Raising a lower bound one operator at a time: one C–H σ bond and one lone pair of the molecule CN=COC, with one electron removed

The molecule C₃H₇NO (SMILES CN=COC, with its heavy atoms numbered from the left). Bond lengths in Å: C1–H6 1.09. We keep 4 electrons in 3 localized RHF/6-31G* orbitals, and freeze the other 36. Filled in the mean field: 1 = σ(C1–H6), 2 = sp(N). Empty: 3 = σ*(C1–H6).

Let a_p and b_p remove an up and a down electron from orbital p, and E_pq = a_p†a_q + b_p†b_q. Then H = Σ h_pq E_pq + ½ Σ (pq|rs) (E_pq E_rs − δ_qr E_ps) is defined by these rounded integrals, with h_pq = h_qp and (pq|rs) = (qp|rs) = (rs|pq). Any others are set to zero. That can drop small repulsion integrals, apart from their mean field, which we add to h. With that and the rounding, this H is only a model of the active space. Energies are in millihartree.
h11 = −1888, h22 = −1779, h33 = −1000, h12 = −17, h13 = −60, h23 = 4
(11|11) = 694, (11|22) = 266, (11|33) = 635, (22|22) = 727, (22|33) = 266, (33|33) = 631
(13|13) = 156, (23|23) = 2
(11|12) = −12, (11|13) = −2, (11|23) = 6, (22|12) = 5, (22|13) = 31, (22|23) = −12, (33|12) = −10, (33|13) = −9, (33|23) = 7
(12|13) = 3, (13|23) = −4

Here we take one electron away, and keep the same orbitals and geometry.

E₀ is the lowest energy of this finite-basis H for N↑ = 2 up and N↓ = 1 down electrons. Write u_p = a_p†a_p and d_p = b_p†b_p for the occupations. ⟨H⟩ is linear in the moments, the expectation values of normal-ordered products, which make up the reduced density matrices (RDMs). As H is real, we can take the state to be real, so that a product and its adjoint have the same moment. Minimizing ⟨H⟩ over all values of the moments that meet a chosen set of necessary conditions is a semidefinite program, and gives a lower bound (the variational 2-RDM method, or bootstrap).

The N-representability conditions that we impose are:
- Sum rules: ⟨(N↑ − 2)X⟩ = ⟨(N↓ − 1)X⟩ = 0, where X is 1, a_p†a_q or b_p†b_q.
- Products of occupations have the moments of some probability distribution over determinants. Any other moment has the box bounds ±0.5.
- The square O†O has ⟨O†O⟩ ≥ 0 for every real combination O of the operators in a chosen basis, so that their moment matrix ⟨A†B⟩ is positive semidefinite. It has a block for each way of changing N↑ and N↓: a†a (with b†b and 1), a†b, b†a, aa, ba, bb, a†a†, a†b†, b†b†, a, b, a† and b†. Complete blocks give the P (pair), Q (hole pair) and G (particle–hole) conditions.

This H is small enough to diagonalize, so we do that first. To make a trial state, we take the main kets of the exact lowest state, and optimize and round their amplitudes. This trial state, which we don't normalize, gives an upper bound. In its kets, pq creates the singlet pair a_p†b_q† + a_q†b_p†, pp creates a_p†b_p†, and a lone p creates a_p†.
ψ = 100|11 2⟩ − 15|22 1⟩ − 9|33 2⟩ + 3|13 2⟩ − |11 3⟩
Its energy is U ≈ −4348.172, and its correlation energy, counted from the determinant of its most occupied natural orbitals, is 13.5. The orbitals hold 1.96, 1.02 and 0.02 electrons. By the gap we mean U minus the lower bound, and by a gain or loss a rise or fall of the lower bound. We also solve with complete blocks beforehand, and use that bound and E₀ to judge our progress and decide when to stop.

We start with the operators that act on a single orbital:
Complete blocks: a, b, a†, b†
Block a†a: 1, u1, u2, u3, d1, d2, d3
Block a†b: a1†b1, a2†b2, a3†b3
Block b†a: b1†a1, b2†a2, b3†a3
Block ba: b1a1, b2a2, b3a3
Block a†b†: a1†b1†, a2†b2†, a3†b3†
The bound is then −4552.2.

At each step we look for single operators or small groups that would rule out the current minimizer, and shortlist them, mainly by cheap estimates that use ψ. We try each candidate by solving again, and keep the one that raises the bound most per operator. Those that we show or work through are picked afterwards: the winner, and a sample that favours large gains and violations. Choices are made before rounding, and ties or very near ties are broken arbitrarily. Gains, losses and computed bounds follow from the rounded gaps, so a very small gain or loss shows as zero. Moments, matrix entries, weights and other diagnostics are each rounded from unrounded values, so they can disagree in the last digits, or show as zero when small. Numbers are computed in floating point unless they are called proved. Proved bounds are rounded outwards, and the windows between them come from the printed numbers, as do percentages. By the minimizer we mean the optimal moments, taken near their analytic centre if they aren't unique.

The dual solution is a certificate: it writes ⟨H⟩ as the bound plus nonnegative terms, such as weighted squares. A term's slack is its value in ψ, so the slacks add up to the gap and show where the bound, or ψ, falls short. In a tight certificate, an operator's square can therefore have a large weight only if the operator nearly annihilates ψ. A certificate's split into squares isn't unique, so squares that we quote in different places can come from different splits. In tables, O combines the new operators, and perhaps some already in the basis, so that its square has a negative average at the minimizer.

Step 1. The gap is 204.0. We try 43 candidates, and show 8.
The off-diagonal moments that lower the minimizer's energy most, relative to ψ, are ⟨u2b1†b3⟩ = −0.5 (0.03 in ψ; coefficient 62 in ⟨H⟩, counting every term with this moment), ⟨d2a1†a3⟩ = −0.5 (0.00 in ψ; coefficient 62 in ⟨H⟩), ⟨a1†b1†b3a3⟩ = −0.13 (−0.09 in ψ; coefficient 312 in ⟨H⟩) and ⟨a1†a3⟩ = 0.14 (0.03 in ψ; coefficient −120 in ⟨H⟩).
add | O | ⟨O†O⟩ | in ψ | gain
b1†b3 | u3 − b1†b3 | −1.0 | 0.02 | 48.3
b3†b1 | u3 − 0.4 b3†b1 | −0.23 | 0.17 | 45.8
a1†b2 | a1†b2 + a3†b3 | −1.0 | <0.01 | 24.9
a1†b2, a3†b2 | a1†b2 − a3†b2 + a3†b3 | −3.0 | 0.01 | 79.8
a2†b1 | a2†b1 − a2†b2 | −1.4 | <0.01 | 25.5
b2a1 | b2a1 − b3a3 | −0.95 | 0.056 | 25.0
a1†b2† | a1†b2† + a2†b2† | −1.0 | 0.01 | 24.6
a2†b1† | a2†b1† + a2†b2† | −1.4 | <0.01 | 25.2
We keep b1†b3, which moves an electron from σ*(C1–H6) to σ(C1–H6). Since b1†b3 takes an electron from the nearly empty σ*(C1–H6), it nearly annihilates ψ, and its square averages to only 0.0087 there. The new certificate has b1†b3 in the square of b1†b3 − 0.18 u3 − 0.16 d1 + 0.18 + …, with weight 223.

Step 2. The gap is 155.7. We try 41 candidates, and show 9.
Slack in each block or other part of the certificate, leaving out any that rounds to zero: box bounds 144, a†a 4, a†b 1, ba 1, a 2, b 1, a† 3.
Terms with most slack, taking at most one from each block: 66(0.5 + ⟨d2a1†a3⟩) has 33; 30(0.5 + ⟨u2b1†b2⟩) has 19; 36(0.5 − ⟨d2a2†a3⟩) has 18.
(a) The minimizer has ⟨u3b2†b3⟩ = −0.5 (0.00 in ψ; coefficient 14 in ⟨H⟩), ⟨d2⟩ = 0.04, ⟨d3⟩ = 0.01, ⟨u3d2⟩ = 0.00, ⟨u3d3⟩ = 0.01 and ⟨b2†b3⟩ = 0.02. For O = a3†b2 − a3†b3,
⟨O†O⟩ = [⟨d2⟩ − ⟨u3d2⟩] + [⟨d3⟩ − ⟨u3d3⟩] − 2[⟨b2†b3⟩ − ⟨u3b2†b3⟩] = 0.04 + 0.00 − 1.04 = −1.00, against 0.01 in ψ.
Adding a3†b2 would constrain ⟨d2a2†a3⟩, ⟨a1†b2†b1a3⟩ and ⟨u3b2†b3⟩, whose box-bound terms have slack 18 + 3 + 1 = 22. It gains 21.8.
(b) The minimizer has ⟨u2b1†b2⟩ = −0.5 (0.15 in ψ; coefficient 10 in ⟨H⟩), ⟨u2⟩ = 1.00, ⟨d1⟩ = 0.95, ⟨u2d1⟩ = 0.95, ⟨u2d2⟩ = 0.04 and ⟨b1†b2⟩ = 0.19. For O = a2†b1† + a2†b2†,
⟨O†O⟩ = [1 − ⟨u2⟩ − ⟨d1⟩ + ⟨u2d1⟩] + [1 − ⟨u2⟩ − ⟨d2⟩ + ⟨u2d2⟩] + 2[⟨u2b1†b2⟩ − ⟨b1†b2⟩] = 0.00 + 0.00 − 1.38 = −1.38, against less than 0.01 in ψ.
Adding a2†b1† would constrain ⟨u2b1†b2⟩, ⟨a2†b1†b3a3⟩ and ⟨d1a1†a2⟩, whose box-bound terms have slack 19 + 4 + 2 = 25. It gains 25.5.
Gains from other candidates: a1†a3 → 44.0; a1†a3, b1†b2 and b2†b3 → 90.9; a3†a1 → 42.0; a1†b2, a2†b1 and a3†b2 → 101.0; a1†b2 and a3†b2 → 80.0; a2†b1 → 25.8; b2a1 → 25.3.
We keep a1†a3, which moves an electron from σ*(C1–H6) to σ(C1–H6). Since a1†a3 takes an electron from the nearly empty σ*(C1–H6), it nearly annihilates ψ, and its square averages to only 0.0087 there. The new certificate has a1†a3 in the square of a1†a3 + 0.86 b1†b3 − 0.31 u1 + 0.13 + …, with weight 213, and its cross terms with a1†a3 supply −78 of the coefficient −120 of ⟨a1†a3⟩ in ⟨H⟩.

Step 3. The gap is 111.7. We try 39 candidates, and show 9.
Terms with most slack: 30(0.5 + ⟨u2b1†b2⟩) has 19; 36(0.5 − ⟨d2a2†a3⟩) has 18.
Off the diagonal, the energy is lowered most by ⟨d2a2†a3⟩ = 0.5 (0.00 in ψ; coefficient −24 in ⟨H⟩), ⟨d1a1†a2⟩ = 0.5 (0.00 in ψ; coefficient −24 in ⟨H⟩), ⟨u2b2†b3⟩ = 0.5 (0.00 in ψ; coefficient −24 in ⟨H⟩) and ⟨u1b1†b2⟩ = 0.5 (0.15 in ψ; coefficient −24 in ⟨H⟩).
The minimizer has ⟨a2†b3†b1a3⟩ = 0.5 (0.00 in ψ; coefficient −8 in ⟨H⟩), ⟨u2⟩ = 1.00, ⟨u3⟩ = 0.01, ⟨u2d1⟩ = 0.95 and ⟨u3d3⟩ = 0.01. For O = b3†a3 + 0.9 b1†a2,
⟨O†O⟩ = [⟨u3⟩ − ⟨u3d3⟩] + 0.81[⟨u2⟩ − ⟨u2d1⟩] − 1.8⟨a2†b3†b1a3⟩ = 0.00 + 0.04 − 0.90 = −0.86, against 0.026 in ψ.
Adding b1†a2 would constrain ⟨u2b1†b2⟩, ⟨a2†b3†b1a3⟩ and ⟨d1a1†a2⟩, whose box-bound terms have slack 19 + 4 + 2 = 25. It gains 13.5.
Other candidates:
add | O | ⟨O†O⟩ | in ψ | gain
b1†b2 | b1†b2 − 0.7 u1 + 0.7 u2 | −1.4 | 0.03 | 24.3
b2†b1 | u1 − u2 − 0.8 b2†b1 | −1.0 | 0.63 | 23.6
a1†b2 | a1†b2 + a3†b3 | −1.0 | <0.01 | 25.3
a2†b1 | a2†b1 − a2†b2 | −1.4 | <0.01 | 25.9
b2†a1 | b3†a3 + 0.9 b1†a1 + 0.7 b2†a1 | −0.83 | 0.31 | 10.8
b2a1 | b2a1 − b3a3 | −0.95 | 0.056 | 25.3
b1a2 | b3a3 − 0.9 b2a2 − 0.7 b1a2 | −0.82 | 0.68 | 13.6
a2†b1† | a2†b1† + a2†b2† | −1.4 | <0.01 | 25.6
We keep a2†b1, which moves an electron from σ(C1–H6) to sp(N) and flips its spin.

Step 4. The gap is 85.8. We try 38 candidates, and show 8.
The minimizer has ⟨u3b2†b3⟩ = −0.5 (0.00 in ψ; coefficient 14 in ⟨H⟩), ⟨d2⟩ = 0.01, ⟨d3⟩ = 0.01, ⟨u3d2⟩ = 0.00, ⟨u3d3⟩ = 0.01 and ⟨b2†b3⟩ = 0.01. For O = a3†b2 − a3†b3,
⟨O†O⟩ = [⟨d2⟩ − ⟨u3d2⟩] + [⟨d3⟩ − ⟨u3d3⟩] − 2[⟨b2†b3⟩ − ⟨u3b2†b3⟩] = 0.01 + 0.00 − 1.02 = −1.01, against 0.01 in ψ.
Adding a3†b2 would constrain ⟨d2a2†a3⟩, ⟨a1†b2†b1a3⟩ and ⟨u3b2†b3⟩, whose box-bound terms have slack 18 + 3 + 1 = 22. It gains 21.9.
Other candidates:
add | O | ⟨O†O⟩ | in ψ | gain
a1†a2, a2†a1, a2†a3 | d3 − 0.6 a1†a2 − 0.6 a2†a1 + 0.6 a2†a3 | −1.8 | 0.01 | 40.1
b2†b3 | a1†a3 − b2†b3 | −1.0 | 0.02 | 22.5
b3†b2 | a1†a3 − b3†b2 | −1.0 | 0.06 | 22.5
a1†b3, a2†b3, a3†b2 | a1†b3 + a2†b3 + a3†b2 − a3†b3 | −4.0 | 0.04 | 65.4
a2†b3 | a1†b1 − a2†b3 | −1.0 | <0.01 | 22.1
b3a2 | b3a2 + b3a3 | −1.0 | 0.02 | 21.8
a2†b3† | a1†b1† + a2†b3† | −1.0 | 0.01 | 21.5
We keep b2†b3, which moves an electron from σ*(C1–H6) to sp(N). The new certificate has b2†b3 in the square of u3 + 0.95 u1 + 0.34 b2†b3 − 0.21 a1†a3 − 1 + …, with weight 56, and its cross terms with b2†b3 supply all of the coefficient −8 of ⟨a1†b3†b2a3⟩ in ⟨H⟩.

Step 5. The gap is 63.3. We try 35 candidates, and show 11.
Terms with most slack: 36(0.5 − ⟨d2a2†a3⟩) has 18; 30(0.5 − ⟨d3a1†a2⟩) has 15.
(a) The minimizer has ⟨a1†b1†b3a2⟩ = −0.5 (0.00 in ψ; coefficient 6 in ⟨H⟩), ⟨u1⟩ = 0.99, ⟨d3⟩ = 0.01, ⟨u1u2⟩ = 0.99 and ⟨d1d3⟩ = 0. For O = a2†a1 + b1†b3,
⟨O†O⟩ = [⟨u1⟩ − ⟨u1u2⟩] + [⟨d3⟩ − ⟨d1d3⟩] + 2⟨a1†b1†b3a2⟩ = 0.00 + 0.01 − 1.00 = −0.99, against 0.01 in ψ.
Adding a2†a1 would constrain ⟨d3a1†a2⟩ and ⟨a1†b1†b3a2⟩, whose box-bound terms have slack 15 + 3 = 18. It gains 18.0.
(b) The minimizer has ⟨d2a1†a2⟩ = −0.50 (0.00 in ψ; coefficient 10 in ⟨H⟩), ⟨u2⟩ = 1.00, ⟨d2⟩ = 0.02, ⟨u1d2⟩ = 0.02, ⟨u2d2⟩ = 0.02 and ⟨a1†a2⟩ = 0.00. For O = a1†b2† + a2†b2†,
⟨O†O⟩ = [1 − ⟨u1⟩ − ⟨d2⟩ + ⟨u1d2⟩] + [1 − ⟨u2⟩ − ⟨d2⟩ + ⟨u2d2⟩] + 2[⟨d2a1†a2⟩ − ⟨a1†a2⟩] = 0.01 + 0.00 − 1.00 = −0.99, against 0.01 in ψ.
Adding a1†b2† would constrain ⟨a1†b2†b3a3⟩ and ⟨u1b1†b2⟩, whose box-bound terms have slack 4 + 1 = 5. It gains 19.6.
(c) The minimizer has ⟨a1†b2†b1a3⟩ = −0.5 (0.00 in ψ; coefficient 6 in ⟨H⟩), ⟨d1⟩ = 0.97, ⟨u1d1⟩ = 0.97 and ⟨u3d2⟩ = 0.00. For O = a1†b1 − a3†b2,
⟨O†O⟩ = [⟨d1⟩ − ⟨u1d1⟩] + [⟨d2⟩ − ⟨u3d2⟩] + 2⟨a1†b2†b1a3⟩ = 0.00 + 0.02 − 1.00 = −0.98, against 0.03 in ψ.
Adding a3†b2 would constrain ⟨d2a2†a3⟩ and ⟨a1†b2†b1a3⟩, whose box-bound terms have slack 18 + 3 = 21. It gains 21.5.
Gains from other candidates: a1†a2 → 18.0; a2†a3 → 19.2; a3†a2 → 18.4; b3†b2 → 4.8; b2†a1 → 1.6; b2†a3 → 17.3; b2a1 → 20.2; b2a3 → 21.0.
We keep a3†b2, which moves an electron from sp(N) to σ*(C1–H6) and flips its spin. The operator a3†b2 − 3.3 a3†b3 takes an electron from the combination of orbitals φ2 − 3.3φ3 (where φ_p is orbital p), which holds only 0.007 down electrons. So its square averages to only 0.0025 in ψ, against 0.022 for a3†b2 alone. The new certificate has a3†b2 in the square of a3†b3 − 0.36 a2†b2 − 0.22 a3†b2 + 0.06 a1†b1, with weight 226, and its cross terms with a3†b2 supply all of the coefficient 6 of ⟨a1†b2†b1a3⟩ in ⟨H⟩.

Step 6. The gap is 41.8. We try 35 candidates, and show 8.
Terms with most slack: 30(0.5 − ⟨d3a1†a2⟩) has 15; the square of a1†a3 + 0.76 b1†b3 − 0.25 u1 + 0.16 d2 + … with weight 220 has 5.
Off the diagonal, the energy is lowered most by ⟨d3a1†a2⟩ = 0.5 (0.00 in ψ; coefficient −20 in ⟨H⟩), ⟨u1b1†b2⟩ = 0.5 (0.15 in ψ; coefficient −24 in ⟨H⟩), ⟨a1†b1†b3a3⟩ = −0.112 (−0.087 in ψ; coefficient 312 in ⟨H⟩) and ⟨a1†a3⟩ = 0.09 (0.03 in ψ; coefficient −120 in ⟨H⟩).
The minimizer has ⟨a1†b2†b3a3⟩ = 0.5 (−0.01 in ψ; coefficient −8 in ⟨H⟩), ⟨u1d2⟩ = 0.01 and ⟨u3d3⟩ = 0.01. For O = b2a1 − b3a3,
⟨O†O⟩ = ⟨u1d2⟩ + ⟨u3d3⟩ − 2⟨a1†b2†b3a3⟩ = 0.01 + 0.01 − 1.00 = −0.98, against 0.06 in ψ.
Adding b2a1 would constrain ⟨a1†b2†b3a3⟩ and ⟨u1b1†b2⟩, whose box-bound terms have slack 4.1 + 1.4 = 5.5. It gains 20.2.
Other candidates:
add | O | ⟨O†O⟩ | in ψ | gain
a1†a2 | a1†a2 + b1†b3 | −1.0 | 0.02 | 18.0
a2†a1 | a2†a1 + b1†b3 | −1.0 | 0.01 | 17.9
a1†b2 | a1†b2 − a2†b2 | −1.0 | 0 | 16.4
a1†b3 | a1†b3 − a2†b1 | −1.0 | 0.01 | 6.9
b1†a2, b1†a3 | b1†a2 + b1†a3 | −1.0 | 0.04 | 0.9
b1†a3, b2†a1, b3†a2 | b1†a1 − b1†a3 + 0.6 b2†a1 − 0.6 b3†a2 | −1.7 | 0.57 | 11.0
a1†b2† | a1†b2† + a2†b2† | −1.0 | 0.01 | 19.7
We keep b2a1, which takes a pair from σ(C1–H6) and sp(N). To see why b2a1 and b1a1 go together, note that b2a1|22 1⟩ = −b1a1|11 2⟩. These kets have amplitudes −15 and 100 in ψ, so they cancel in b2a1 − 0.15 b1a1. Its square averages to less than 0.00001 in ψ, against 0.022 for b2a1 alone. The new certificate has b2a1 in the square of b2a1 + 0.85 b2a2 − 0.23 b3a3 − 0.11 b1a1, with weight 18, and its cross terms with b2a1 supply all of the coefficient −8 of ⟨a1†b2†b3a3⟩ in ⟨H⟩.

Step 7. The gap is 21.57. We try 33 candidates, and show 11.
Terms with most slack: the square of a1†a3 + 0.71 b1†b3 − 0.26 u1 + 0.16 d2 + … with weight 229 has 5; 8.0(0.5 − ⟨a2†b1†b3a3⟩) has 4.0; 6.0(0.5 + ⟨a1†b3†b1a2⟩) has 3.0.
(a) The minimizer has ⟨d1a2†a3⟩ = 0.45 (−0.01 in ψ; coefficient 12 in ⟨H⟩), ⟨d1⟩ = 0.97, ⟨u2d1⟩ = 0.97 and ⟨u3d1⟩ = 0. For O = a2†b1 + 0.4 a3†b1,
⟨O†O⟩ = [⟨d1⟩ − ⟨u2d1⟩] + 0.16[⟨d1⟩ − ⟨u3d1⟩] − 0.8⟨d1a2†a3⟩ = 0.00 + 0.16 − 0.36 = −0.20, against 0.16 in ψ.
Adding a3†b1 gains 6.53.
(b) The minimizer has ⟨d3a2†a3⟩ = −0.5 (0.00 in ψ; coefficient 14 in ⟨H⟩), ⟨u3⟩ = 0.01, ⟨d3⟩ = 0.01 and ⟨u2u3⟩ = 0.01. For O = a2†a3 + d3,
⟨O†O⟩ = [⟨u3⟩ − ⟨u2u3⟩] + ⟨d3⟩ + 2⟨d3a2†a3⟩ = 0.00 + 0.01 − 1.00 = −0.99, against 0.01 in ψ.
Adding a2†a3 would constrain ⟨d3a2†a3⟩, whose box-bound term has slack 1.0. It gains 1.31.
Gains from other candidates: a2†a1 → 3.27; a3†a2 → 5.09; b2†b1 → 3.28; a2†b3 → 4.17; b1†a2, b1†a3 and b3†a1 → 5.33; b1a2 → 4.28; b3a2 → 3.35; a2†b1† → 3.67; a2†b3† → 4.03.
We keep a3†b1, which moves an electron from σ(C1–H6) to σ*(C1–H6) and flips its spin. Note that a1†b1|13 2⟩ = −a3†b1|11 2⟩. These kets have amplitudes 3 and 100 in ψ, so they cancel in a1†b1 + 0.03 a3†b1. Its square averages to 0 in ψ, against 0.00087 for a1†b1 alone. The new certificate has a3†b1 in the square of a1†b1 − 0.88 a3†b3 + 0.06 a3†b1 + 0.03 a2†b1 + …, with weight 505, and its cross terms with a3†b1 supply −57 of the coefficient −120 of ⟨b1†b3⟩ in ⟨H⟩.

Step 8. The gap is 15.04. We try 30 candidates, and show 10.
Off the diagonal, the energy is lowered most by ⟨a2†b1†b3a3⟩ = 0.5 (0.00 in ψ; coefficient −8 in ⟨H⟩), ⟨a1†b3†b1a2⟩ = −0.5 (0.00 in ψ; coefficient 6 in ⟨H⟩) and ⟨a1†b1†b2a3⟩ = −0.5 (0.00 in ψ; coefficient 6 in ⟨H⟩).
The minimizer has ⟨a1†b1†b3a2⟩ = −0.5 (0.00 in ψ; coefficient 6 in ⟨H⟩), ⟨u1⟩ = 0.99, ⟨u2⟩ = 1.00, ⟨d1⟩ = 0.96, ⟨d3⟩ = 0.01, ⟨u1d1⟩ = 0.96 and ⟨u2d3⟩ = 0.01. For O = a1†b1† + a2†b3†,
⟨O†O⟩ = [1 − ⟨u1⟩ − ⟨d1⟩ + ⟨u1d1⟩] + [1 − ⟨u2⟩ − ⟨d3⟩ + ⟨u2d3⟩] + 2⟨a1†b1†b3a2⟩ = 0.01 + 0.00 − 1.00 = −0.99, against 0.01 in ψ.
Adding a2†b3† would constrain ⟨a1†b1†b3a2⟩, whose box-bound term has slack 3.0. It gains 3.01.
Other candidates:
add | O | ⟨O†O⟩ | in ψ | gain
a1†a2 | a1†a2 + b1†b3 | −1.0 | 0.02 | 3.37
a2†a1 | a2†a1 + b1†b3 | −1.0 | 0.01 | 3.36
b2†b1 | a1†a3 + 0.4 b2†b1 | −0.24 | 0.16 | 3.00
a1†b2 | a1†b2 − 0.4 a3†b1 | −0.25 | 0.15 | 3.59
a1†b3 | a1†b3 − a2†b1 | −1.0 | 0.01 | 3.98
a2†b3 | a1†b1 − a2†b3 | −1.0 | <0.01 | 7.79
b1†a3, b2†a1 | b1†a3 − 0.4 b2†a1 | −0.24 | 0.16 | 2.68
b1a2 | b3a3 − 0.4 b1a2 | −0.24 | 0.16 | 4.54
a2†b1† | a2†b1† − 0.4 a3†b3† | −0.24 | 0.16 | 3.71
We keep a2†b3, which moves an electron from σ*(C1–H6) to sp(N) and flips its spin. The new certificate has a2†b3 in the square of a2†b3 − 0.25 a2†b1 − 0.06 a3†b3 + 0.018 a3†b1 + …, with weight 223, and its cross terms with a2†b3 supply all of the coefficient −8 of ⟨a2†b1†b3a3⟩ in ⟨H⟩.

Step 9. The gap is 7.25. We try 27 candidates.
Terms with most slack: 6.0(0.5 + ⟨a1†b1†b2a3⟩) has 3.0; 6.0(0.5 + ⟨a1†b1†b3a2⟩) has 3.0; the square of d2 + 0.95 d1 − 0.58 u1 + 0.38 u3 + … with weight 114 has 0.8.
Off the diagonal, the energy is lowered most by ⟨a1†b1†b2a3⟩ = −0.5 (0.00 in ψ; coefficient 6 in ⟨H⟩), ⟨a1†b1†b3a2⟩ = −0.5 (0.00 in ψ; coefficient 6 in ⟨H⟩) and ⟨u3b1†b2⟩ = 0.07 (0.00 in ψ; coefficient −20 in ⟨H⟩).
As a check, we then solve for each operator not yet in block a†a, with these gains: a1†a2 → 0.36; a2†a1 → 3.36; a2†a3 → 0.07; a3†a1 → 0.32; a3†a2 → 0.01; b1†b2 → 0.34; b2†b1 → 2.87; b3†b1 → 0.42; b3†b2 → 0.10.
And for each not yet in block a†b: a1†b2 → 3.38; a1†b3 → 4.21.
And for each not yet in block ba: b3a1 → 0.30; b1a2 → 0.37; b3a2 → 2.98; b1a3 → 0.40; b2a3 → 2.98.
And for each not yet in block a†b†: a1†b2† → 0.37; a1†b3† → 0.31; a2†b1† → 0.01; a2†b3† → 3.00; a3†b1† → 0.01; a3†b2† → 2.94.
The best of these is also the best of our candidates. We keep a1†b3, which moves an electron from σ*(C1–H6) to σ(C1–H6) and flips its spin. Note that a1†b3|33 2⟩ = −a3†b1|11 2⟩. These kets have amplitudes −9 and 100 in ψ, so they cancel in a1†b3 − 0.09 a3†b1. Its square averages to 0 in ψ, against 0.0078 for a1†b3 alone. The new certificate has a1†b3 in the square of a1†b3 + 0.14 a3†b3 − 0.14 a1†b1 − 0.1 a3†b1 + …, with weight 1429, and its cross terms with a1†b3 supply 287 of the coefficient 312 of ⟨a1†b1†b3a3⟩ in ⟨H⟩.

Step 10. The gap is 3.04. We try 20 candidates, and show 5.
Slack by part: box bounds 3.00, a†a 0.01, a†b 0.02, a† 0.01.
(a) The minimizer has ⟨a1†b1†b2a3⟩ = −0.5 (0.00 in ψ; coefficient 6 in ⟨H⟩), ⟨u1d1⟩ = 0.97 and ⟨u3d2⟩ = 0. For O = b2a3 + 0.4 b1a1,
⟨O†O⟩ = ⟨u3d2⟩ + 0.16⟨u1d1⟩ + 0.8⟨a1†b1†b2a3⟩ = 0.00 + 0.16 − 0.40 = −0.24, against 0.15 in ψ.
Adding b2a3 would constrain ⟨a1†b1†b2a3⟩, whose box-bound term has slack 3.00. It gains 2.97.
(b) The minimizer has ⟨d1⟩ = 0.97, ⟨d2⟩ = 0.02, ⟨u1d2⟩ = 0.02 and ⟨u3d1⟩ = 0.00. For O = a1†b2 − 0.4 a3†b1,
⟨O†O⟩ = [⟨d2⟩ − ⟨u1d2⟩] + 0.16[⟨d1⟩ − ⟨u3d1⟩] + 0.8⟨a1†b1†b2a3⟩ = 0.00 + 0.16 − 0.40 = −0.24, against 0.15 in ψ.
Adding a1†b2 would constrain ⟨a1†b1†b2a3⟩, whose box-bound term has slack 3.00. It gains 3.00.
Gains from other candidates: b2†b1 → 2.83; b1†a3 and b2†a1 → 2.79; a3†b2† → 2.92.
We keep a1†b2, which moves an electron from sp(N) to σ(C1–H6) and flips its spin. The new certificate has a1†b2 in the square of a1†b2 − 0.003 a3†b1 + …, with weight 1047, and its cross terms with a1†b2 supply all of the coefficient 6 of ⟨a1†b1†b2a3⟩ in ⟨H⟩.

With 10 operators added, the bound is −4348.209 and the gap is 0.037. We stop here, because little is left to gain in this way.

Completing every block, which gives all of P, Q and G, would leave a gap of 0.037. Adding the T1 and T2 conditions as well, ⟨O†O + OO†⟩ ≥ 0 for every cubic O, would leave 0.037.

To see which of the first 9 choices still matter, we take each out of the final basis in turn:
operators | gain when added | loss if removed now
b1†b3 | 48.3 | 0.000
a1†a3 | 44.0 | 0.000
a2†b1 | 25.9 | 8.13
b2†b3 | 22.5 | 0.000
a3†b2 | 21.5 | 3.26
b2a1 | 20.2 | 0.000
a3†b1 | 6.53 | 13.47
a2†b3 | 7.79 | 7.39
a1†b3 | 4.21 | 3.83

A cheaper search takes the candidate with the highest score per operator at each step, without trying the others. Let −v be the lowest eigenvalue that the candidate's block would have at the minimizer, and s the average in ψ of that eigenvector's square. From the same start, each score picks up to 10 operators, and stops sooner if it finds no candidate that fits. These are its picks, and the gap after each:
By the violation v: a2†b1 → 178.5; a2†b3 → 115.0; a1†b3 → 76.0; a3†b2 → 50.6; a1†b2 → 16.32; a3†b1 → 0.037.
By the relative violation v/(v + s): a2†b3 → 182.4; a1†b2 → 157.1; a2†b1 → 94.6; a2†b3† → 91.6; b1a3 → 78.6; b3a1 → 33.5; b2a1 → 25.35; a1†b3 → 25.35; a3†b2 → 7.05; a1†b2† → 7.02.
By their product v²/(v + s): a2†b1 → 178.5; a2†b3 → 115.0; a1†b3 → 76.0; a3†b2 → 50.6; a1†b2 → 16.32; a3†b1 → 0.037.
The search above left 0.037 after 10 operators.

For a proof in whole numbers, we take the conditions that we chose, and leave out operators or split blocks wherever that loses little. We then search for whole numbers near their sum-of-squares certificate for 20⟨H⟩, by lattice reduction and simulated annealing. Each Gram matrix Z below is given by its lower triangle. It is positive semidefinite, since in Gaussian elimination every pivot is positive, and so Σ Z_AB ⟨A†B⟩ ≥ 0.

a2†b3: 41431
a1†b3: 660 34585
a2†b1: −1420 −60 27144
a1†b2: 0 −20 0 18701
a3†b3: −280 760 80 80 16776
a1†b1: −60 −760 700 −440 −3120 16731
a2†b2: 340 0 −780 360 −40 0 7594
a3†b2: −40 80 0 −40 −40 −60 100 3218
a3†b1: 80 −3120 −260 −60 −620 620 0 −480 385
Pivots: 41431, 34574, 27095, 18701, 16757, 16111, 7562, 3216, 0.15

Sum rules: (N↑ − 2)(−240 a1†a2 + 1240 a1†a3 + 120 a2†a3 − 1360 b1†b2 − 1600 b1†b3 + 200 b2†b3) + (N↓ − 1)(920 a1†a2 + 1160 a1†a3 − 280 a2†a3 − 240 b1†b2 + 1240 b1†b3 + 120 b2†b3)
Subtract the averages of all these from 20⟨H⟩. For example, these coefficients of 20⟨H⟩ split as follows:
⟨a1†a3⟩: −2400 = −2400 (sum rules)
⟨b1†b2⟩: −680 = −3400 (a†b) + 2720 (sum rules)
⟨b1†b3⟩: −2400 = −5600 (a†b) + 3200 (sum rules)
⟨u1b1†b2⟩: −480 = 880 (a†b) − 1360 (sum rules)
⟨u1b1†b3⟩: −80 = 1520 (a†b) − 1600 (sum rules)
⟨u2a1†a3⟩: 1240 = 1240 (sum rules)
⟨a1†b3†b1a3⟩: 6240 = 6240 (a†b)
⟨a1†b1†b3a3⟩: 6240 = 6240 (a†b)
⟨u2b1†b2⟩: 200 = 1560 (a†b) − 1360 (sum rules)
⟨u2b1†b3⟩: 1240 = 2840 (a†b) − 1600 (sum rules)
The part of the remainder that has only occupations is −37760⟨u1⟩ − 35580⟨u2⟩ − 20000⟨u3⟩ − 82020⟨d1⟩ − 65093⟨d2⟩ − 112792⟨d3⟩ + 5320⟨u1u2⟩ + 9580⟨u1u3⟩ + 30611⟨u1d1⟩ + 24021⟨u1d2⟩ + 47285⟨u1d3⟩ + 5280⟨u2u3⟩ + 32464⟨u2d1⟩ + 22134⟨u2d2⟩ + 46751⟨u2d3⟩ + 13085⟨u3d1⟩ + 8538⟨u3d2⟩ + 29396⟨u3d3⟩ + 5320⟨d1d2⟩ + 9580⟨d1d3⟩ + 5280⟨d2d3⟩.
Its lowest values on determinants are −86965 on u1u2d1, −86958 on u1u2d2, −86945 on u2u3d3, −86776 on u1u2d3, −86771 on u2u3d1 and −86504 on u1u3d1.
Every other moment cancels.
So E₀ ≥ −86965/20. The computed bound was −4348.209, so this shorter proof gives up 0.041.

With the trial state, we have proved −4348.250 ≤ E₀ ≤ −4348.172, a window of 0.078, or 0.58% of ψ's correlation energy. Our earlier diagonalization gave E₀ ≈ −4348.209, so the lower bound is off by 0.041 and the upper by 0.037.